Sums of squares for the gap of a 5-state chain with a matrix-product ground state

On an infinite chain with the states |0⟩, |1⟩, |2⟩, |3⟩, |4⟩, Ω has amplitudes ⋯A(s₁)A(s₂)⋯, where
A(0) = [[1,0,0], [0,1,0], [0,0,−2]]
A(1) = [[0,0,1], [1,0,0], [0,1,0]]
A(2) = [[0,0,1], [1,0,0], [0,−1,0]]
A(3) = [[0,0,1], [−1,0,0], [0,−2,0]]
A(4) = [[0,1,0], [0,0,1], [−2,0,0]]
In H = Σhᵢ, each h projects 2 adjacent sites on the kernel of their density matrix in Ω. Bound the bulk gap Δ.

All bounds are rounded outwards (lower ones down, upper ones up). The percentage width comes from the printed bounds, as does the percentage after “at least”, which is rounded down.

The entries of A(s₁)A(s₂) give the 2-site states that occur in Ω:
(1,1): |00⟩ − 2|14⟩ − 2|24⟩ − 2|34⟩ + |41⟩ + |42⟩ − |43⟩
(1,2): |04⟩ + |11⟩ − |12⟩ − 2|13⟩ + |21⟩ − |22⟩ − 2|23⟩ + |31⟩ − |32⟩ − 2|33⟩ + |40⟩
(1,3): |01⟩ + |02⟩ + |03⟩ − 2|10⟩ − 2|20⟩ − 2|30⟩ + |44⟩
(2,1): |01⟩ + |02⟩ − |03⟩ + |10⟩ + |20⟩ − |30⟩ − 2|44⟩
(2,2): |00⟩ + |14⟩ + |24⟩ − |34⟩ + |41⟩ − |42⟩ − 2|43⟩
(2,3): |04⟩ + |11⟩ + |12⟩ + |13⟩ + |21⟩ + |22⟩ + |23⟩ − |31⟩ − |32⟩ − |33⟩ − 2|40⟩
(3,1): 4|04⟩ + |11⟩ + |12⟩ − |13⟩ − |21⟩ − |22⟩ + |23⟩ − 2|31⟩ − 2|32⟩ + 2|33⟩ − 2|40⟩
(3,2): −2|01⟩ + 2|02⟩ + 4|03⟩ + |10⟩ − |20⟩ − 2|30⟩ − 2|44⟩
(3,3): 4|00⟩ + |14⟩ − |24⟩ − 2|34⟩ − 2|41⟩ − 2|42⟩ − 2|43⟩
They span 9 of 25 dimensions. Products of length 2 span all 3×3 matrices and 3 sites have exactly 9 zero-energy states. So on any longer stretch those differ only by their end indices, and Ω is the infinite chain's only one. The range of h, split into the parts P that it does not mix, is the orthogonal complement, spanned by these vectors:
P₁: |14⟩ − |24⟩ + |34⟩ + |42⟩ − |43⟩; 2|00⟩ − |14⟩ + |24⟩ + |34⟩ + |41⟩ + |43⟩; |00⟩ + |14⟩ + |24⟩ − |34⟩ + 2|42⟩ + |43⟩; |00⟩ + |14⟩ − |24⟩ + 2|41⟩ − |42⟩ + 2|43⟩
P₂: |01⟩ − |02⟩ + |03⟩ + |10⟩ + |20⟩ − |30⟩ + |44⟩; |01⟩ − |02⟩ + 2|10⟩ − 2|20⟩; 2|02⟩ + |10⟩ + |20⟩ + 2|44⟩; |01⟩ + 2|02⟩ + |03⟩ − |10⟩ + |20⟩ + 2|30⟩
P₃: |11⟩ + |23⟩ + |40⟩; |04⟩ − |12⟩ + |22⟩ + |32⟩; |11⟩ − |12⟩ − |21⟩ + |22⟩; |11⟩ − |12⟩ − |31⟩ + |32⟩; |12⟩ + |13⟩ − |22⟩ − |23⟩; |12⟩ − |21⟩ − |31⟩ − |33⟩ + |40⟩; |21⟩ + |22⟩ − |32⟩ + |33⟩ + |40⟩; |11⟩ − |13⟩ + |21⟩ + |22⟩ + |32⟩ + |33⟩

The transfer map E(X) = ΣA(s)XA(s)ᵀ is [[1,1,3], [3,1,1], [4,6,4]] on X₁₁,X₂₂,X₃₃ and [[1,1,1], [2,−2,−2], [−2,−2,−2]] on X₁₂,X₂₃,X₃₁ (likewise transposed). From (x + 4)²x²(x − 1)²(x − 8)(x² + 2x + 4) = 0 its top eigenvalue is λ = 8, with left eigenvector L = diag(1, 1, 1) and right R = diag(11, 8, 23). The next in modulus is −4, so the correlation length is 1.44.

One site has density matrix [[111,0,0,0,0], [0,42,26,−4,0], [0,26,42,28,0], [0,−4,28,66,0], [0,0,0,0,75]]/336. A single mode Σₓe^(ikx)(Oₓ − ⟨O⟩)Ω is orthogonal to Ω, so Δ is at most its energy f/S, where f and S are the Fourier sums over all x of ⟨O₀†HOₓ⟩ and of the connected Cₓ = ⟨O₀†Oₓ⟩. The 9 best distinct bounds from the |s⟩⟨t| (all of these have ⟨O⟩ = 0), with k the best multiple of π/2 or π/3 for each O:
O | C₀, C₁, C₂ | f | k | S | Δ ≤
|0⟩⟨2| | 1/8, −17/896, 101/7168 | 0.134245 − 0.0130930 cos k | π | 221/1008 | 0.673
|0⟩⟨3| | 11/56, −33/896, 209/7168 | 0.1943 − 0.02011 cos k | π | 67/168 | 0.538
|0⟩⟨4| | 25/112, −3/64, 143/5376 | 0.2368 + 0.006772 cos k | π | 0.4205 | 0.548
|3⟩⟨0| | 37/112, −33/896, 209/7168 | 0.3215 + 0.03813 cos k | π | 179/336 | 0.532
|3⟩⟨4| | 25/112, 65/1344, 13/1344 | 0.2344 + 0.01064 cos k | 0 | 803/2352 | 0.718
|4⟩⟨0| | 37/112, −3/64, 143/5376 | 0.3150 − 0.00005509 cos k | π | 0.5276 | 0.598
|4⟩⟨1| | 1/8, −5/224, 19/10752 | 0.1332 − 0.02063 cos k | π | 547/3024 | 0.851
|4⟩⟨2| | 1/8, 1/168, 53/10752 | 0.1332 + 0.01656 cos k | π | 391/3024 | 0.903
|4⟩⟨3| | 11/56, 65/1344, 13/1344 | 0.1916 + 0.01703 cos k | 0 | 185/588 | 0.664
Optimizing a plane wave of one tensor B that replaces the A's on 1, 2, 3 sites (36, 180, 900 parameters, 8 s) gives Δ ≤ 0.0794, 0.0662, 0.0652 at k = π.

Lower bounds. Let εₘ be the least nonzero level of m consecutive terms with open ends. Terms more than 1 apart commute, so their products are ≥ 0, and ‖h‖ ≤ 1. Squaring the block and adding its translates, as Knabe did, then gives Δ ≥ (mεₘ − 1)/(m − 1), which no length below makes positive. More flexibly, a semidefinite program makes Σᵢⱼhᵢhⱼ/(m − |i − j|) − γΣhᵢ/m + Y⊗1 − 1⊗Y ≥ 0 on the block, where Y acts on the excited states of m − 1 terms, within each class of strings that they connect. Over all translates Y cancels and only distant products are missing, so H² ≥ γH and Δ ≥ γ.
m | largest matrix | εₘ ≥ | unknowns in Y | γ | seconds
2 | 47 | 0.0658 | 56 | fails (≈ −0.49) | 0.08
3 | 219 | 0.0801 | 2322 | 0.0328 | 8

What mattered at m = 3. Each version of that inequality is limited by a worst block state (uncertified), whose products at distance 0, 1, … add up to about the best γ, in units of its energy. With Y = 0 it has 26, 52, 22% of its energy on successive terms, whereas Y forces equal shares.
version | % of its energy in the leading parts of h | products by distance | γ
Y = 0 | P₃: 39, P₁: 32, P₂: 29 | 1.000, −1.394, 0.052 | none
no products beyond distance 1 | P₃: 44, P₁: 37, P₂: 19 | 1.000, −1.214 | none
full | P₃: 54, P₂: 23, P₁: 23 | 1.0000, −1.0279, 0.0607 | 0.0328
The best trial state puts 23, 22, 55% of its energy in P₁, P₂, P₃.

So 0.0328 ≤ Δ ≤ 0.0652, a width of 50% of the upper bound. The level ε₃ exceeds Δ by at least 22%. A ring of 6 sites has gap 0.0650 (uncertified).